Lowest energy at 5/2 flux quanta per cell in a hexagonal lattice with plane group p31m

A spinless charge in the infinite plane has H = (−i∇ − A)² + V, with

V = −0.1 C₁ − 0.05 C₂
C₁ = cos x + cos y + cos(x − y)
C₂ = sin(3x − 2y) + sin(3x − y) − sin(2x − 3y) − sin(2x + y) − sin(x − 3y) − sin(x + 2y)

The coordinates are the phases bᵢ·r of the cell's reciprocal basis, so ∇² = ∂x² + ∂x∂y + ∂y², with energies in units of ħ²b₁²/2m. Reciprocal vectors G = (h, j) have integer entries, and |G|² = h² + hj + j². Lengths are in units of 1/b₁. The field B = curl A is uniform, and B times the cell's area is 2π × 5/2. Bound the bottom E₀ of the spectrum.

Bounds are rounded outwards (lower ones down, upper ones up) unless marked ≈, and the factors exp(−X/2) and √(1 − exp(−X)) below are rounded up. Percentages come from the printed numbers.

The cell's area is 4π²/√0.75, so B ≈ 0.3445806, and without V the Landau levels are (2n + 1)B. Term by term V ≥ −(0.1×3 + 0.05×6) = −0.6, and subdividing the cell proves V ≥ v = −0.378. Hence E₀ ≥ B + v ≥ −0.0335. By the diamagnetic inequality, E₀ is also at least its value with no field, which plane waves put above −0.0177. To mix the two, let K = (−i∇ − A)² ≥ B and write H = 0.8K + (0.2K + V). The bracket is at least the bottom of −0.2∇² + V, which plane waves put above −0.0961. So E₀ ≥ 0.8B − 0.0961 ≥ 0.1795, better than either.

Let P project on the lowest Landau level. It turns a wave exp(iG·r) into exp(−X/2) times a unitary, with X = |G|²/2B. These are the waves of V and V²:

wave | G² | sum of coefficients' sizes ≤ | X | exp(−X/2) ≤
C₁ | 1 | 3 | 1.451 | 0.485
C₂ | 7 | 6 | 10.2 | 0.007
C₃ = cos(2x − y) + cos(x − 2y) + cos(x + y) | 3 | 3 | 4.35 | 0.114
C₄ = sin(2x − y) − sin(x − 2y) − sin(x + y) | 3 | 3 | 4.35 | 0.114
C₅ = cos 2x + cos 2y + cos(2x − 2y) | 4 | 3 | 5.804 | 0.055
C₆ = cos(3x − 2y) + cos(3x − y) + cos(2x − 3y) + cos(2x + y) + cos(x − 3y) + cos(x + 2y) | 7 | 6 | 10.2 | 0.007
C₇ = cos(4x − 2y) + cos(2x − 4y) + cos(2x + 2y) | 12 | 3 | 17.4 | 0.001
C₈ = sin(4x − 2y) − sin(2x − 4y) − sin(2x + 2y) | 12 | 3 | 17.4 | 0.001
C₉ = sin(4x − 3y) + sin(4x − y) − sin(3x − 4y) − sin(3x + y) − sin(x − 4y) − sin(x + 3y) | 13 | 6 | 18.9 | 0.001
C₁₀ = cos 4x + cos 4y + cos(4x − 4y) | 16 | 3 | 23.2 | 0.001
C₁₁ = cos(5x − 4y) + cos(5x − y) + cos(4x − 5y) + cos(4x + y) + cos(x − 5y) + cos(x + 4y) | 21 | 6 | 30.5 | 0.001
C₁₂ = cos 5x + cos 5y + cos(5x − 5y) | 25 | 3 | 36.3 | 0.001
C₁₃ = cos(6x − 3y) + cos(3x − 6y) + cos(3x + 3y) | 27 | 3 | 39.2 | 0.001
C₁₄ = cos(6x − 4y) + cos(6x − 2y) + cos(4x − 6y) + cos(4x + 2y) + cos(2x − 6y) + cos(2x + 4y) | 28 | 6 | 40.6 | 0.001

So ‖PVP‖ ≤ 0.3×0.485 + 0.3×0.007 = 0.1476. Each wave leaks out of the level with amplitude √(1 − exp(−X)), so the squared coupling to higher levels is at most (0.3×0.876 + 0.3×1)² ≤ 0.3168. It's also at most ‖PV²P‖, and
V² = 0.0225 + 0.0125 C₁ + 0.005 C₂ + 0.0075 C₃ + 0.01 C₄ + 0.005 C₅ − 0.0025 C₆ − 0.0025 C₇ + 0.01 C₈ + 0.005 C₉ + 0.0025 C₁₀ + 0.0025 C₁₁ + 0.0025 C₁₂ − 0.0025 C₁₃ − 0.00125 C₁₄
makes that at most 0.0225 + 0.0375×0.485 + 0.03×0.007 + 0.0225×0.114 + 0.03×0.114 + 0.015×0.055 + 0.015×0.007 + 0.0075×0.001 + 0.03×0.001 + 0.03×0.001 + 0.0075×0.001 + 0.015×0.001 + 0.0075×0.001 + 0.0075×0.001 + 0.0075×0.001 ≤ 0.0480. The two blocks of H are at least B − 0.1476 ≥ 0.19698 and 3B + v ≥ 0.65574. The 2×2 matrix with that diagonal and squared coupling 0.048 gives E₀ ≥ 0.1091, which is no improvement. From above, the level's Gaussian state damps each wave by exp(−X). Centred at (0, 0)π, where C₁ ≈ 3.00 and C₂ ≈ 0, it gives E₀ ≤ 0.2743.

The unitaries for (1, 0) and (0, 1) commute up to exp(±2πi × 2/5), so they reduce to 5×5 clock and shift matrices, times phases exp(iθ₁) and exp(iθ₂). Now let P keep N levels. At each θ, Ritz's method gives an upper bound. Any E < (2N + 1)B + v is a lower one if no eigenvalue falls below it on subtracting [PV²P − (PVP)²]/[(2N + 1)B + v − E] (Schur). The best state's energy is stationary in θ, so a grid of half-spacing δ misses it by at most ½Σ|V(G)|(|h| + |j|)²δ² ≈ 2.80δ², an allowance that the lower bounds include.

N | (2N + 1)B + v | E₀ ≥ | E₀ ≤ | width/(B − E₀) | allowance for θ | time
1 | 0.66 | 0.2076 | 0.2663 | 61% | 0.00038 | 1.7 s
2 | 1.34 | 0.2387 | 0.2579 | 20% | 0.00038 | 2.1 s
4 | 2.72 | 0.2461 | 0.2506 | 4.7% | 4.2×10⁻⁵ | 4.5 s
8 | 5.48 | 0.2483 | 0.2500 | 1.8% | 4.2×10⁻⁵ | 9.9 s
20 | 13.75 | 0.248788 | 0.248802 | 0.015% | 4.7×10⁻⁶ | 50 s

So 0.248788 ≤ E₀ ≤ 0.248802, and the lattice lowers the energy by between 0.095778 and 0.095793. The lowest level's upper bound alone finds 82% of the proved 0.095778. At other fields:

flux quanta | B | E₀ | B − E₀
0 | 0 | [−0.0177, −0.0176] | [0.0176, 0.0177]
2 | 0.27566 | [0.1893, 0.1897] | [0.0859, 0.0864]
5/2 | 0.3445806 | [0.248788, 0.248802] | [0.095778, 0.095793]
6 | 0.82699 | [0.6540, 0.6544] | [0.1725, 0.1730]